Anticommuting sets for six Majorana fermions with eight couplings

The γᵢ are Hermitian, with γᵢγⱼ + γⱼγᵢ = 2δᵢⱼ, and act on 8 states, of both fermion parities. A string is a Hermitian product such as iγ₁γ₂, and squares to 1. Enclose the lowest eigenvalue E₀ of
  (a) H = −2iγ₄γ₅ + 2iγ₄γ₆ + 2iγ₅γ₆ + 2γ₁γ₂γ₄γ₆ + γ₁γ₃γ₄γ₆ − 2γ₁γ₃γ₅γ₆ + γ₂γ₃γ₅γ₆ − 2γ₂γ₄γ₅γ₆
  (b) H = −iγ₄γ₅ − iγ₄γ₆ + iγ₅γ₆ + γ₁γ₂γ₄γ₆ − γ₁γ₃γ₄γ₆ + γ₁γ₃γ₅γ₆ + γ₂γ₃γ₅γ₆ − γ₂γ₄γ₅γ₆

Bounds are rounded outwards (lower ones down, upper ones up). Percentages come from the rounded numbers as printed.

(a) Giving each term its own lowest eigenvalue, E₀ ≥ −14. These terms anticommute:
  iγ₄γ₅ with iγ₄γ₆, iγ₅γ₆, γ₁γ₂γ₄γ₆, γ₁γ₃γ₄γ₆, γ₁γ₃γ₅γ₆, γ₂γ₃γ₅γ₆
  iγ₄γ₆ with iγ₅γ₆, γ₁γ₃γ₅γ₆, γ₂γ₃γ₅γ₆
  iγ₅γ₆ with γ₁γ₂γ₄γ₆, γ₁γ₃γ₄γ₆
  γ₁γ₂γ₄γ₆ with γ₁γ₃γ₄γ₆, γ₂γ₄γ₅γ₆
  γ₁γ₃γ₄γ₆ with γ₁γ₃γ₅γ₆
  γ₁γ₃γ₅γ₆ with γ₂γ₃γ₅γ₆
  γ₂γ₃γ₅γ₆ with γ₂γ₄γ₅γ₆
A sum Σ aP of mutually anticommuting strings squares to Σ a², so it is at least −√(Σ a²). Splitting the terms into such groups,
  −2iγ₄γ₅ + 2iγ₄γ₆ − 2γ₁γ₃γ₅γ₆ + γ₂γ₃γ₅γ₆ ≥ −√(4 + 4 + 4 + 1) = −√13
  2γ₁γ₂γ₄γ₆ + γ₁γ₃γ₄γ₆ + 2iγ₅γ₆ ≥ −√(4 + 1 + 4) = −3
  −2γ₂γ₄γ₅γ₆ ≥ −2
and E₀ ≥ −5 − √13 ≥ −8.6056.

Putting a = ⟨P⟩ gives Σ⟨P⟩² ≤ 1 on any such set. These inequalities can be added with weights, even where the sets overlap. The weighted sets
  1 × {iγ₄γ₅, iγ₄γ₆, iγ₅γ₆}
  6 × {iγ₄γ₅, iγ₅γ₆, γ₁γ₂γ₄γ₆, γ₁γ₃γ₄γ₆}
  8 × {iγ₄γ₅, iγ₄γ₆, γ₁γ₃γ₅γ₆, γ₂γ₃γ₅γ₆}
  6 × {γ₁γ₂γ₄γ₆, γ₂γ₄γ₅γ₆}
add up to 15⟨iγ₄γ₅⟩² + 9⟨iγ₄γ₆⟩² + 7⟨iγ₅γ₆⟩² + 12⟨γ₁γ₂γ₄γ₆⟩² + 6⟨γ₁γ₃γ₄γ₆⟩² + 8⟨γ₁γ₃γ₅γ₆⟩² + 8⟨γ₂γ₃γ₅γ₆⟩² + 6⟨γ₂γ₄γ₅γ₆⟩² ≤ 21. By Cauchy–Schwarz, with each squared coupling divided by its coefficient in that sum,
  ⟨H⟩² ≤ 21·(4/15 + 4/9 + 4/7 + 4/12 + 1/6 + 4/8 + 1/8 + 4/6) = 7747/120,
so E₀ ≥ −8.0349.

For an upper bound, start from the state with iγ₁γ₃ = iγ₂γ₄ = 1, iγ₅γ₆ = −1. With c = cos θ and s = sin θ, U = exp(iθG/2) has U†PU = cP + i·sPG if P anticommutes with G. Apply U in turn for
  G = iγ₁γ₅, c₁ = 15/17, s₁ = 8/17
  G = iγ₄γ₆, c₂ = 15/17, s₂ = −8/17
  G = γ₁γ₃γ₄γ₅, c₃ = 24/25, s₃ = 7/25
Only products of the fixed strings have nonzero means in the starting state, so ⟨iγ₄γ₅⟩ = −c₁s₂ = 120/289, ⟨iγ₄γ₆⟩ = −c₂s₃ = −21/85, ⟨iγ₅γ₆⟩ = −c₁c₂c₃ = −216/289, ⟨γ₁γ₂γ₄γ₆⟩ = −s₁ = −8/17, ⟨γ₁γ₃γ₄γ₆⟩ = c₁c₂s₃ = 63/289, ⟨γ₁γ₃γ₅γ₆⟩ = c₂c₃ = 72/85, ⟨γ₂γ₃γ₅γ₆⟩ = s₁s₂ = −64/289, ⟨γ₂γ₄γ₅γ₆⟩ = c₁ = 15/17. This gives ⟨H⟩ = −2·(120/289) + 2·(−21/85) + 2·(−216/289) + 2·(−8/17) + 63/289 − 2·(72/85) − 64/289 − 2·(15/17) ≤ −7.2228.

Hence −8.0349 ≤ E₀ ≤ −7.2228, a gap of 11% of the trial energy's depth below the spectrum's mean (at 0). Numerically (uncertified) E₀ ≈ −7.3063, so the lower bound has 90% of the slack. In the numerical ground state the sets have Σ⟨P⟩² ≈ 0.79, 1.00, 0.98, 0.96. Equality in the bound would need, among other things, ⟨iγ₄γ₆⟩ ≈ −0.58, ⟨γ₁γ₃γ₄γ₆⟩ ≈ −0.44 and ⟨γ₂γ₄γ₅γ₆⟩ ≈ 0.87, where that state has −0.28, 0.15 and 0.83.

(b) Term by term, E₀ ≥ −8. Grouping the terms,
  −iγ₄γ₅ − iγ₄γ₆ + γ₁γ₃γ₅γ₆ + γ₂γ₃γ₅γ₆ ≥ −√(1 + 1 + 1 + 1) = −2
  γ₁γ₂γ₄γ₆ − γ₁γ₃γ₄γ₆ + iγ₅γ₆ ≥ −√(1 + 1 + 1) = −√3
  −γ₂γ₄γ₅γ₆ ≥ −1
and E₀ ≥ −3 − √3 ≥ −4.7321.

The weighted sets
  3 × {iγ₄γ₅, iγ₅γ₆, γ₁γ₂γ₄γ₆, γ₁γ₃γ₄γ₆}
  3 × {iγ₄γ₅, iγ₄γ₆, γ₁γ₃γ₅γ₆, γ₂γ₃γ₅γ₆}
  1 × {γ₁γ₂γ₄γ₆, γ₂γ₄γ₅γ₆}
  1 × {γ₂γ₃γ₅γ₆, γ₂γ₄γ₅γ₆}
add up to 6⟨iγ₄γ₅⟩² + 3⟨iγ₄γ₆⟩² + 3⟨iγ₅γ₆⟩² + 4⟨γ₁γ₂γ₄γ₆⟩² + 3⟨γ₁γ₃γ₄γ₆⟩² + 3⟨γ₁γ₃γ₅γ₆⟩² + 4⟨γ₂γ₃γ₅γ₆⟩² + 2⟨γ₂γ₄γ₅γ₆⟩² ≤ 8. By Cauchy–Schwarz,
  ⟨H⟩² ≤ 8·(1/6 + 1/3 + 1/3 + 1/4 + 1/3 + 1/3 + 1/4 + 1/2) = 20,
so E₀ ≥ −2√5 ≥ −4.4722.

For an upper bound, start from the state with iγ₁γ₃ = iγ₅γ₆ = −1, iγ₂γ₄ = 1. Apply U in turn for
  G = iγ₄γ₅, c₁ = 21/29, s₁ = 20/29
  G = iγ₃γ₄, c₂ = 12/13, s₂ = 5/13
  G = iγ₁γ₅, c₃ = 12/13, s₃ = 5/13
Then ⟨iγ₄γ₅⟩ = s₂s₃ = 25/169, ⟨iγ₄γ₆⟩ = s₁c₂ = 240/377, ⟨iγ₅γ₆⟩ = −c₁c₃ = −252/377, ⟨γ₁γ₂γ₄γ₆⟩ = −c₂s₃ = −60/169, ⟨γ₁γ₃γ₄γ₆⟩ = s₁c₃ = 240/377, ⟨γ₁γ₃γ₅γ₆⟩ = −c₁c₂ = −252/377, ⟨γ₂γ₃γ₅γ₆⟩ = −s₂c₃ = −60/169, ⟨γ₂γ₄γ₅γ₆⟩ = c₂c₃ = 144/169. This gives ⟨H⟩ = −25/169 − 240/377 − 252/377 − 60/169 − 240/377 − 252/377 − 60/169 − 144/169 ≤ −4.3201.

Hence −4.4722 ≤ E₀ ≤ −4.3201, a gap of 3.5% of the trial energy's depth below the spectrum's mean (at 0). Numerically E₀ ≈ −4.3402, so the lower bound has 87% of the slack. In the ground state the sets have Σ⟨P⟩² ≈ 1.00, 1.00, 0.83, 0.83. Equality in the bound would need, among other things, ⟨γ₁γ₂γ₄γ₆⟩ ≈ −0.45, ⟨γ₂γ₃γ₅γ₆⟩ ≈ −0.45 and ⟨γ₂γ₄γ₅γ₆⟩ ≈ 0.89, where that state has −0.34, −0.34 and 0.84.